Keeping one direction of a positive remainder for a sech-type well on the line

A particle on the line has H = −d²/dx² + V with V = −20 sech²x + sech⁶x (ħ²/2m = 1). E₀ is its lowest energy. Compare V with a solvable potential, then improve that bound by the Cauchy–Schwarz inequality.

Bounds are rounded outwards (lower ones down, upper ones up). Percentages come from the rounded numbers as printed.

The ground state has no node, so work among even states. Put y = sech²x ∈ (0, 1], so that y′ = −2y tanh x, tanh²x = 1 − y and V = y³ − 20y.

With the Pöschl–Teller potential V₀ = −20y, H₀ has levels eₙ = −(4 − 2n)² for n < 2, and a continuum from 0. It has φ = sech⁴x at energy e₀ = −16 and a gap Δ = 12 above it. The remainder P = V − V₀ is nonnegative,
  V − V₀ = y³ ≥ 0
and dropping it gives E₀ ≥ −16.

Keep instead P ≥ |Pφ⟩⟨Pφ|/⟨P⟩ and H₀ ≥ e₀ + Δ(1 − |φ⟩⟨φ|). Their sum exceeds e₀ by at least the lower eigenvalue δ of a 2 × 2 matrix on the span of φ and Pφ, with trace Δ + ⟨P²⟩/⟨P⟩ and determinant Δ⟨P⟩. Averaging over the normalized φ², ⟨yⁿ⁺¹⟩/⟨yⁿ⟩ = 2(n + 4)/(2n + 9), so ⟨y³⟩ = 320/429 and ⟨y⁶⟩ = 28672/46189. Then
  ⟨P⟩ = ⟨y³⟩ = 320/429
  ⟨P²⟩ = ⟨y⁶⟩ = 28672/46189
  trace = 12 + (28672/46189)/(320/429) = 20724/1615 and determinant = 1280/143
so E₀ ≥ −16 + δ = −16 + 10362/1615 − √((10362/1615)² − 1280/143) > −15.25976. From above, φ itself gives E₀ ≤ −16 + 320/429 = −6544/429 < −15.25407.

Take ψ = (1 − y/8)φ with φ = sech⁴x, so that ψ′/φ = (3y/4 − 4) tanh x. With ⟨y⟩ = 8/9, ⟨y²⟩ = 80/99, ⟨y⁴⟩ = 896/1287 and ⟨y⁵⟩ = 14336/21879 as well,
  norm = ⟨1 − y/4 + y²/64⟩ = 1 − 2/9 + 5/396 = 313/396
  kinetic = ⟨16 − 22y + 105y²/16 − 9y³/16⟩ = 16 − 176/9 + 175/33 − 60/143 = 1709/1287
  potential = ⟨−20y + 5y² + 11y³/16 − y⁴/4 + y⁵/64⟩ = −160/9 + 400/99 + 20/39 − 224/1287 + 224/21879 = −292924/21879
and E₀ ≤ (1709/1287 − 292924/21879)/(313/396) < −15.25861.

So −15.25976 ≤ E₀ ≤ −15.25861, a gap of 0.031% of the zero-point energy (3.74). Numerically (uncertified) E₀ ≈ −15.258655. On the same scale the lower bounds −16.00000 and −15.25976 miss it by 20% and 0.030%, and the upper bounds −15.25407 and −15.25861 by 0.12% and 0.0012%. The projection recovers 99.9% of what dropping P lost.